Electrons at fillings 1/4, 3/8 and 5/7 of the n = 3 Landau level, with Rytova–Keldysh screening

Spin-polarized electrons on the infinite plane are confined to the n = 3 Landau level, with ν particles per flux quantum. Lengths are in magnetic lengths ℓ, and energies in e²/ℓ. The sheet is polarizable, with screening length 0.4. The pair potential is v(r) = ∫₀^∞ exp(−z) dz/√(r² + 0.16z²), with transform v̂(k) = 2π/(k(1 + 0.4k)). The level's form factor is F = 1 − (3/2)x + (3/8)x² − (1/48)x³, with x = k². We bound ε, the least interaction energy per particle less the uniform mean field, in this projected model.

Bounds are rounded outwards: lower ones and their terms down, and upper ones (the trial states' energies) up. Gaps and percentages come from the printed numbers.

The guiding centres Rⱼ have a structure factor s = ⟨|Σⱼ exp(ik·Rⱼ)|²⟩/N ≥ 0, averaged over angles and without the mean density's peak. Write x = k² and [f] = ∫s f exp(−x/2) dx. A particle has on average aₘ = 2ν − 2(−1)ᵐ + [Lₘ] ≥ 0 partners of relative angular momentum m, with Laguerre's Lₘ(x). The statistics make aₘ = 0 for even m. Pairs of holes can't be negative in number either, so aₘ ≥ 8 − 4/ν for odd m. With U = (1 − (3/2)x + (3/8)x² − (1/48)x³)² v̂/(4π), ε = ε₀ + [U]/2, where ε₀ = −½∫U exp(−x/2) dx = −0.26526, rounded down. Since s ≥ 0, any W ≤ U has [W] ≤ [U]. A certificate is a W whose moment the constraints bound from below. Interval arithmetic proves each inequality for all x > 0.

Those are the pair constraints. For three-fermion operators O, ⟨O†O + OO†⟩ ≥ 0 gives matrix conditions on the same unknowns. T2 is for a pair with odd m and a hole with angular momentum j about it, up to some m + j. Its diagonal is aₘ/4 + [ψ] ≥ 1, where ψ = 2(i!/(i + l)!) xˡ Lᵢ⁽ˡ⁾(x)² exp(−x/2), i = min(m, j) and l = |m − j|. T1 is for three particles, up to some total angular momentum, and starts with 3a₁ + a₃ ≥ 16 − 16/(3ν).

ν = 1/4.
W = 0.03L₀ + 0.0134L₂ + 0.0039L₃ + 0.0134L₄ + 0.0092L₅ + 0.0197L₆ + 0.0055L₇ = 0.0951 − 0.2948x + 0.6085x²/2 − 0.736x³/6 + 0.5474x⁴/24 − 0.2429x⁵/120 + 0.0582x⁶/720 − 0.0055x⁷/5040 ≤ U

x | 0.5 | 0.8 | 2 | 4.4 | 7 | 10.2 | 15
U | 0.0641 | 0.0004 | 0.1004 | 0.0017 | 0.2745 | 0.4670 | 2.801
W | 0.0098 | −0.0001 | 0.0464 | 0.0013 | 0.2190 | 0.4640 | 1.988

So [W] = 0.1158 − 0.1902ν + 0.0039a₃ + 0.0092a₅ + 0.0055a₇, and ε ≥ −0.26526 + 0.03412 = −0.23114.

ν = 3/8. Use T2 for m = 5 and j = 4, with ψ = (2/5)x(5 − 10x + 5x² − (5/6)x³ + (1/24)x⁴)² exp(−x/2). The optimum with pair constraints alone violates it, with a₅/4 + [ψ] = 0.792.
W = 0.01874L₀ + 0.01161L₂ + 0.00771L₄ + 0.0046175L₅ + 0.01598L₆ + 0.00293L₇ + 0.00511ψ = 0.0615875 − 0.1935375x + 0.405275x²/2 − 0.499165x³/6 + 0.3730475x⁴/24 − 0.1620275x⁵/120 + 0.03649x⁶/720 − 0.00293x⁷/5040 + 0.00511ψ ≤ U

x | 0.5 | 0.8 | 2 | 4.6 | 7 | 10.3 | 15
U | 0.0641 | 0.0004 | 0.1004 | 6×10⁻⁶ | 0.2745 | 0.4501 | 2.801
W | 0.0071 | −0.0002 | 0.0297 | −0.00004 | 0.2257 | 0.4497 | 2.793

So [W] = 0.098095 − 0.123175ν + 0.00334a₅ + 0.00293a₇ + 0.00511(a₅/4 + [ψ] − 1), and ε ≥ −0.26526 + 0.02595 = −0.23931.

ν = 5/7.
W = 0.0242L₀ + 0.0134L₂ + 0.0018L₃ + 0.0104L₄ + 0.0063L₅ + 0.0179L₆ + 0.0046L₇ = 0.0786 − 0.2449x + 0.5093x²/2 − 0.6254x³/6 + 0.4714x⁴/24 − 0.2103x⁵/120 + 0.0501x⁶/720 − 0.0046x⁷/5040 ≤ U

x | 0.5 | 0.8 | 2 | 4.7 | 7 | 10.5 | 15
U | 0.0641 | 0.0004 | 0.1004 | 0.0006 | 0.2745 | 0.4122 | 2.801
W | 0.0080 | −0.0002 | 0.0361 | 0.00002 | 0.2303 | 0.4023 | 2.123

So [W] ≥ 0.02459 + 0.0018(a₃ − 12/5) + 0.0063(a₅ − 12/5) + 0.0046(a₇ − 12/5), and ε ≥ −0.26526 + 0.01229 = −0.25297.

Upper bounds come from Hartree–Fock states. Uniform occupation gives νε₀, and each density wave adds its direct energy less its exchange.

State | ν = 1/4 | ν = 3/8 | ν = 5/7
uniform occupation | −0.0663 | −0.0994 | −0.1894
stripes | −0.1961 (period 7.1) | −0.2140 (period 7.1) | −0.2400 (period 7.1)
triangular Wigner crystal | −0.1835 | −0.1982 | −0.2333 (of holes)
triangular crystal of 2-particle bubbles | −0.2076 | −0.2039 | −0.2418 (of holes)
triangular crystal of 3-particle bubbles | −0.2027 | −0.2172 | −0.2436 (of holes)
triangular crystal of 4-particle bubbles | −0.1765 | −0.2167 | −0.2370 (of holes)
triangular crystal of 5-particle bubbles | −0.1406 | −0.2062 | −0.2261 (of holes)

Optimized lower bounds follow, first from the pair constraints up to a given m, and last with one group of them left out.

Constraints | ν = 1/4 | ν = 3/8 | ν = 5/7 | Time
s ≥ 0 alone | −0.2653 | −0.2653 | −0.2653 | –
m ≤ 1 | −0.2653 | −0.2653 | −0.2653 | 0.1 s
m ≤ 3 | −0.2653 | −0.2653 | −0.2653 | 0.1 s
m ≤ 5 | −0.2653 | −0.2653 | −0.2653 | 0.1 s
m ≤ 7 | −0.2309 | −0.2400 | −0.2528 | 0.2 s
m ≤ 11 | −0.2259 | −0.2391 | −0.2516 | 0.3 s
m ≤ 15 | −0.2257 | −0.2391 | −0.2516 | 0.8 s
m ≤ 19 | −0.2256 | −0.2390 | −0.2516 | 1.0 s
pairs and T1 to 15 | −0.2256 | −0.2376 | −0.2516 | 0.7 s
pairs and T2 to 4 | −0.2256 | −0.2390 | −0.2515 | 0.4 s
pairs and T2 to 10 | −0.2240 | −0.2333 | −0.2501 | 0.8 s
pairs and T1 to 15 and T2 to 16 | −0.2234 | −0.2319 | −0.2498 | 2.8 s
m ≤ 19 without the statistics' zeros | −0.2258 | −0.2392 | −0.2516 | –
m ≤ 19 without aₘ ≥ 0 | −0.2383 | −0.2428 | −0.2516 | –
m ≤ 19 without hole pairs | – | – | −0.2550 | –

With gaps relative to the best trial state's gain over uniform occupation:
At ν = 1/4, −0.2234 ≤ ε ≤ −0.2076 (11%); T1 and T2 close 12% of the gap that pairs leave.
At ν = 3/8, −0.2319 ≤ ε ≤ −0.2172 (12%); T1 and T2 close 33% of the gap that pairs leave.
At ν = 5/7, −0.2498 ≤ ε ≤ −0.2436 (11%); T1 and T2 close 23% of the gap that pairs leave.

The first amplitudes at the relaxations' optima are uncertified, and 0 means under 0.0005.

m | 1 | 3 | 5 | 7
pseudopotential Vₘ | 0.315 | 0.278 | 0.252 | 0.218
ν = 1/4: aₘ with pair constraints | 1.19 | 0 | 0 | 0
with T1 and T2 | 1.24 | 0 | 0 | 0
in the best trial state | 1.00 | 0.05 | 0.28 | 0.75
ν = 3/8: aₘ with pair constraints | 2.02 | 0.55 | 0 | 0
with T1 and T2 | 1.69 | 0.82 | 0.42 | 0.17
in the best trial state | 1.52 | 0.75 | 0.79 | 1.30
ν = 5/7: aₘ with pair constraints | 3.03 | 2.40 | 2.40 | 2.40
with T1 and T2 | 2.96 | 2.49 | 2.40 | 2.40
in the best trial state | 3.00 | 2.61 | 2.46 | 2.59